O(3) quantum rotors on the square bilayer

Each site of the infinite square bilayer (one layer directly above the other) has a unit vector n with 3 components, whose squared angular momentum L² has levels l(l + 1). A site has 4 in-plane bonds and 1 interlayer bond.
H = ½ Σ L_i² − Σ_in-plane n_i·n_j − 2 Σ_interlayer n_i·n_j.
Bound the ground-state energy per site, e.

Bounds are rounded outwards (lower ones down, upper ones up). Gaps come from the printed bounds.

Write the coupling as −3n·γn, where the matrix γ has 1/6 on in-plane bonds and 1/3 on interlayer bonds. Then −1 ≤ γ ≤ 1, and dropping L² gives e ≥ −3. Next give each bond the share |γ_ij| of its ends' kinetic energy. Its ground state is rotation invariant, and there it is |γ_ij| times the pendulum L² − 6 cos θ, with cos θ = n_i·n_j, which is tridiagonal on the zonal harmonics C_l, since cos θ C_l = ((l + 1)C_(l+1) + l C_(l−1))/(2l + 1). Its off-diagonal entries are negative, so putting any positive numbers in place of the C_l bounds it by the least ratio of a row's value to its C_l. Successive ratios C_l/C_(l−1) = 0.51, 0.285, 0.177, 0.136, 1, 1, … give at least −3.062. The shares add up to ½ per site, so e ≥ −1.531.

Completing a square gives L_i² ≥ div F_i − F_i² for any tangent field F_i. For a matrix B = b(γ), let F_i be the part of (Bn)_i tangent to the sphere, and s = n_i·(Bn)_i. Then L_i² ≥ 2(B_ii − s) + s² − (Bn)_i², and s² − 2s ≥ −1. What is left of H is a quadratic form in unit vectors, which its extreme eigenvalue bounds, so
e ≥ tr b − 1/2 − ½ max(b² + 6γ),
with the trace taken per site and the maximum over −1 ≤ γ ≤ 1. Closed walks, with steps u = 1/6 and v = 1/3, give tr γ² = 4u² + v² = 2/9, tr γ⁴ = 36u⁴ + 24u²v² + v⁴ = 37/324 and tr γ⁶ = 400u⁶ + 540u⁴v² + 60u²v⁴ + v⁶ = 56/729, while tr γ = tr γ³ = tr γ⁵ = 0.
b = 2.04 − 1.47γ has tr b = 2.04 and b² + 6γ = 4.1616 + 0.0024γ + 2.1609γ² ≤ 6.325, so e ≥ −1.623.
b = 2.44 − 1.43γ − 0.74γ² has tr b ≈ 2.27556 and b² + 6γ = 5.9536 − 0.9784γ − 1.5663γ² + 2.1164γ³ + 0.5476γ⁴ ≤ 6.073, so e ≥ −1.261.
b = 2.45 − 1.22γ − 0.65γ² − 0.44γ³ has tr b ≈ 2.30556 and b² + 6γ = 6.0025 + 0.022γ − 1.6966γ² − 0.57γ³ + 1.4961γ⁴ + 0.572γ⁵ + 0.1936γ⁶ ≤ 6.02, so e ≥ −1.205.
The spherical model's b = √(6 − 6γ) has tr b ≥ 2.3606 by Gauss quadrature, so e ≥ −1.140, which is the spin-wave energy less 1/2.

From above, independent rotors with |ψ|² = exp(κ cos θ) have ⟨cos θ⟩ = m(κ) = coth κ − 1/κ and energy ¼κm − 3m². At κ = 4.3, m = 0.7678 and e ≤ −0.943. If |ψ|² is the distribution of the directions of correlated Gaussian vectors, the bound is only −0.664.

The table collects the lower bounds, by the degree of b. Gaps to −0.943 are relative to the best trial state's |e|, 0.943.
method | e ≥ | gap | seconds
single bonds | −1.531 | 62% | –
degree 1 | −1.623 | 72% | 0.006
degree 2 | −1.261 | 34% | 0.01
degree 3 | −1.205 | 28% | 0.01
degree 5 | −1.159 | 23% | 0.02
degree 8 | −1.146 | 22% | 0.06
square root | −1.140 | 21% | 0.1
So −1.140 ≤ e ≤ −0.943. Second-order perturbation theory gives −(2 × 1 + 1/2 × 4)/6 ≈ −0.667, above a trial state. Spin waves give −3 + 2.361 ≈ −0.64, above a trial state.

With N components, the coupling scaled as N(N − 1), and the better lower bound's gap relative to the size of the upper bound:
N | factor | e ≥ (bonds) | e ≥ (square root) | e ≤ | state | gap
2 | 1/3 | −0.536 | −0.444 | −0.352 | product | 26%
5 | 10/3 | −4.93 | −3.39 | −2.86 | product | 19%
9 | 12 | −17.33 | −11.29 | −9.69 | product | 17%
16 | 40 | −57.01 | −36.15 | −32.88 | Gaussian | 9.9%
32 | 496/3 | −233.68 | −145.64 | −138.94 | Gaussian | 4.8%